The octupole polarizability of a confined Coulomb centre, in three dimensions

One particle moves in the 3D continuum with H = −½∇² + V and V = 1/(1 − r)² − 2/(r(1 − r)) for r < 1, with a hard wall at r = 1. The positive function ψ = (1 − r)² solves Hψ = Eψ with E = 0, and so is the ground state. For W = r³ P₃(cos θ), bound α = 2⟨Wψ|(H − E)⁻¹|Wψ⟩/⟨ψ|ψ⟩ from both sides, using only averages in ψ. Bounds are rounded outwards. Widths are taken from the printed bounds; other table entries, intermediate steps and diagnostics use unrounded values.

As an exception, percentages come from the printed numbers.

The density ψ² has ⟨r⁴⟩ = 1/22, ⟨r⁵⟩ = 7/264, ⟨r⁶⟩ = 7/429, ⟨r⁷⟩ = 3/286 and ⟨r⁸⟩ = 1/143. With u = rψ′/ψ, ⟨u²r⁴⟩ = 28/33, ⟨u²r⁵⟩ = 7/11 and ⟨u²r⁶⟩ = 70/143, and by parts ⟨2urᵏ⟩ = −(k + 3)⟨rᵏ⟩. The angular factor Y = P₃(cos θ) has mean square 1/7, and −r²∇²Y = 12Y.

For a trial response Fψ, the energy above E is ½⟨|∇F|²⟩, so Hylleraas's principle reads α ≥ ⟨4FW − |∇F|²⟩. With F = f(r)Y this is (1/7)⟨4fr³ − f′² − 12f²/r²⟩. The best multiple of r³ gives Kirkwood's α ≥ (1/7)×(14/429)²/(21/22) = 8/50193 ≈ 0.0001593. Adding r⁴ gives the matrix [21/22, 7/11; 7/11, 196/429] and source v = (14/429, 3/143), so f = 41r³/819 − r⁴/42 and α ≥ (1/7)×(797/702702) = 797/4918914 ≈ 0.00016202.

From above, take any flow J that carries the induced charge, −∇·(ψ²J) = 2ψ²W. Then ⟨4FW − |∇F|²⟩ = ⟨|J|² − |J − ∇F|²⟩, so α ≤ ⟨|J|²⟩ (Thomson's principle), with no need for a gap. For J = aY r̂ + br∇Y, any a(r) fixes 12b = 2r⁴ + ra′ + (2 + 2u)a, and α ≤ (1/7)⟨a² + 12b²⟩. A purely angular flow gives α ≤ (1/21)⟨r⁸⟩ = 1/3003 ≈ 0.0003331. For a = cr², the bound is (1/84)[4/143 − 2×(70/429)c + Bc²], with B = 4×(28/33) − 28×(1/22) = 70/33. At c = 1/13 it is α ≤ 43/234234 ≈ 0.0001836. Two terms have B = [70/33, 49/33; 49/33, 469/429] and the source 5v, so a = 85r²/429 − 40r³/231 and α ≤ 8893/54108054 ≈ 0.00016436.

With n terms on each side (powers 3, 4, 5, 6, … in f, and one lower in a):
n | ms | α ≥ | α ≤ | width/α
1 | 0.4 | 0.000159 | 0.000184 | 15%
2 | 0.7 | 0.0001620 | 0.0001644 | 1.5%
3 | 2 | 167/1027026 | 167/1027026 | 0

The bounds meet, so J = ∇F and α is exact. Kirkwood's value, 8/50193, is 2.0% too low. Read backwards with the last row, Unsöld's α ≤ 2⟨W²⟩/Δ limits the gap Δ from E to this channel's spectrum to at most 28.68.